The 4fπ level of NC¹²⁺ at R = 1.2 bohr

An electron in ℝ³ has H = −½Δ − 7/r_A − 6/r_B in atomic units, with A and B fixed 1.2 apart. In ξ = (r_A+r_B)/1.2 and η = (r_B−r_A)/1.2, 4fπ has axial angular momentum m = 1, no node in ξ and 2 nodes in η. We enclose the 4fπ eigenvalue E.

Bounds are rounded outwards (lower ones down, upper ones up). Gaps and percentages come from the printed numbers, unless stated otherwise.

At R = 0 the level is the 4f state of charge 13, at −169/32. 2pπ, 3dπ and 4fπ never cross, so at large R they end at −49/8 (n = 2 on A), −9/2 (n = 2 on B) and −49/18 (n = 3 on A), 4fπ with parabolic numbers n₁ = 0, n₂ = 1.

With E = −(25/18)p², 2r_Ar_B(H−E) splits into
X = −∂(ξ²−1)∂ + 1/(ξ²−1) + p²(ξ²−1) − 15.6ξ on ξ > 1 and Y = −∂(1−η²)∂ + 1/(1−η²) + p²(1−η²) − 1.2η on |η| < 1.
Let α be X's lowest eigenvalue, and β Y's third. Both grow with p, and they cancel at the p of 4fπ. So any p and λ with α ≥ λ ≥ −β prove E ≥ −(25/18)p², and the reverse inequalities prove the reverse.

For a lower bound take p = 2.06 and λ = −14.28, and put ν = 15.6/2p = 390/103 and x = 4.12(ξ−1). Expand in Laguerre functions, f = √x e^(−x/2) Σ cₖLₖ⁽¹⁾(x), whose squared norms go as the binomials C(k+1,1). X is the diagonal 8.24(k+1) − ν(ν−1) − 15.6, plus D†D with D = x d/dx + x/2 − 287/103, minus 2.06/(x+8.24). D†D is a sum of squares that link neighbouring k. The last term is −1/4 plus more squares, since f²x/(x+8.24) is the minimum of (f−d)² + xd²/8.24 over a second series d with coefficients dₖ. Dropping the squares that reach k ≥ 3 can only lower X + 14.28. It leaves a diagonal tail ≥ 20.8 and this form, exact in the proof and rounded here:
−3.880c₀² + 8.719c₁² + 37.80c₂² + (2.286c₀ + 2c₁)² + 2(1.286c₁ + 3c₂)² + 0.25(c₀ − d₀)² + 0.5(c₁ − d₁)² + 0.75(c₂ − d₂)² + 0.06068(d₀ − d₁)² + 0.1820(d₁ − d₂)².
Gaussian elimination, here and below on the exact form, gives the pivots 0.311 (d₀), 1.40 (c₀), 0.729 (d₁), 1.39 (c₁), 0.881 (d₂), 13.6 (c₂). Each negative one counts an eigenvalue under λ, and with no negative pivot, α ≥ −14.28.

On series Σ (2l+1)uₗPₗ⁽¹⁾(η) of associated Legendre functions, Y − 14.28 has the form Σ C(l+1,2)[(2l+1)(l²+l−15.48)uₗ² + 1.2(l+2)(uₗ−uₗ₊₁)² + 4.2436(l+2)(l+3)(uₗ−uₗ₊₂)²/(2l+3)]. Dropping the squares that reach l ≥ 7 leaves a tail ≥ 40.52 and this symmetric 6×6 band matrix:
l | diagonal | to l+1 | to l+2 | pivot
1 | −26.66 | −3.6 | −10.18 | −26.7
2 | −87.83 | −14.4 | −36.37 | −87.3
3 | −0.7034 | −36 | −84.87 | 5.13
4 | 713.2 | −72 | −162.0 | 546
5 | 2679 | −126 | – | 663
6 | 7528 | – | – | 7347
With 2 negative pivots, β ≥ 14.28 and E ≥ −(25/18)(2.06)² ≥ −5.894.

For an upper bound keep every square, but set the coefficients with k ≥ 3 or l ≥ 7 to zero, which can only raise α and β. At p = 2.05, λ = −14.3 and ν = 156/41, X + 14.3 gives
−4.022c₀² + 8.356c₁² + 37.13c₂² + (2.305c₀ + 2c₁)² + 2(1.305c₁ + 3c₂)² + 3(0.3049c₂)² + 0.25(c₀ − d₀)² + 0.5(c₁ − d₁)² + 0.75(c₂ − d₂)² + 0.06098(d₀ − d₁)² + 0.1829(d₁ − d₂)² + 0.3659d₂²,
which is about −1.4 at (d₀, c₀, d₁, c₁, d₂, c₂) = (9, 13, −2, −4, 0, 1), so α < −14.3. Y − 14.3 gives Σ C(l+1,2)[(2l+1)(l²+l−15.5)uₗ² + 1.2(l+2)(uₗ−uₗ₊₁)² + 4.2025(l+2)(l+3)(uₗ−uₗ₊₂)²/(2l+3)]:
l | diagonal | to l+1 | to l+2 | pivot
1 | −26.81 | −3.6 | −10.09 | −26.8
2 | −88.48 | −14.4 | −36.02 | −88.0
3 | −2.464 | −36 | −84.05 | 3.26
4 | 709.5 | −72 | −160.5 | 436
5 | 2946 | −126 | – | −920
6 | 8146 | – | – | 8300
With 3 negative pivots, β < 14.3 and E < −5.836.

Keeping N Laguerre and L Legendre terms, and tuning p, gives these bounds on E. The spreads are the distances between the two bounds on α, and on β, at the true p.
N | L | α spread | β spread | lower | upper | gap/(−E) | time
0 | 0 | – | – | −9.89 | none | – | 7 ms
2 | 4 | 0.3 | 2 | −6.99 | −5.80 | 20% | 8 ms
3 | 6 | 0.0004 | 0.006 | −5.8733 | −5.8703 | 0.051% | 9 ms
3 | 8 | 0.0004 | 3×10⁻⁶ | −5.87061 | −5.87043 | 0.0031% | 10 ms
4 | 8 | 2×10⁻⁶ | 3×10⁻⁶ | −5.8704948 | −5.8704925 | 3.9×10⁻⁵% | 7 ms
5 | 10 | 5×10⁻⁸ | 6×10⁻¹⁰ | −5.870492884 | −5.870492862 | 3.7×10⁻⁷% | 8 ms
The first row, with no squares, solves 4p + 7.8/p − 60.84/p² = 5.05. With long cuts but one whole group of squares omitted, the bound is −7.29 without p²(1−η²) (24% too low), −7.28 without D†D (24% too low), −6.43 without 1.2(1−η) (9.5% too low) and −5.901 without the differences of the dₖ (0.52% too low).

Uncertified, the eigenfunctions of X and Y for 4fπ have ⟨ξ⟩ = 1.845, ⟨ξ²⟩ = 3.685, ⟨η⟩ = −0.018 and ⟨η²⟩ = 0.449. So ⟨1/r_A⟩ = (5/3)(1.845 − 0.018)/(3.685 − 0.449) = 0.941, ⟨1/r_B⟩ = (5/3)(1.845 + 0.018)/(3.685 − 0.449) = 0.960. Their unrounded values give ⟨−½Δ⟩ = 6.47 and, by the virial theorem, dE/dR = −0.50.

Going through the united atom's n = 4 shell, cuts that reach a gap of 0.01% before rounding give:
level | ξ, η nodes | p | N | L | E
4sσ | 3, 0 | 1.6 | 6 | 5 | [−3.3705, −3.3703]
4pσ | 2, 1 | 1.9 | 5 | 6 | [−4.8148, −4.8146]
4pπ | 2, 0 | 1.7 | 5 | 5 | [−3.7860, −3.7859]
4dσ | 1, 2 | 2.2 | 4 | 7 | [−6.4352, −6.4350]
4dπ | 1, 1 | 1.9 | 4 | 6 | [−5.0620, −5.0619]
4dδ | 1, 0 | 1.7 | 4 | 5 | [−4.1927, −4.1926]
4fσ | 0, 3 | 2.2 | 4 | 8 | [−6.9827, −6.9825]
4fπ | 0, 2 | 2.1 | 3 | 7 | [−5.8707, −5.8704]
4fδ | 0, 1 | 1.9 | 3 | 6 | [−5.1098, −5.1097]
4fφ | 0, 0 | 1.8 | 3 | 4 | [−4.5300, −4.5296]
This proves 4fσ < 4dσ < 4fπ < 4fδ < 4dπ < 4pσ < 4fφ < 4dδ < 4pπ < 4sσ.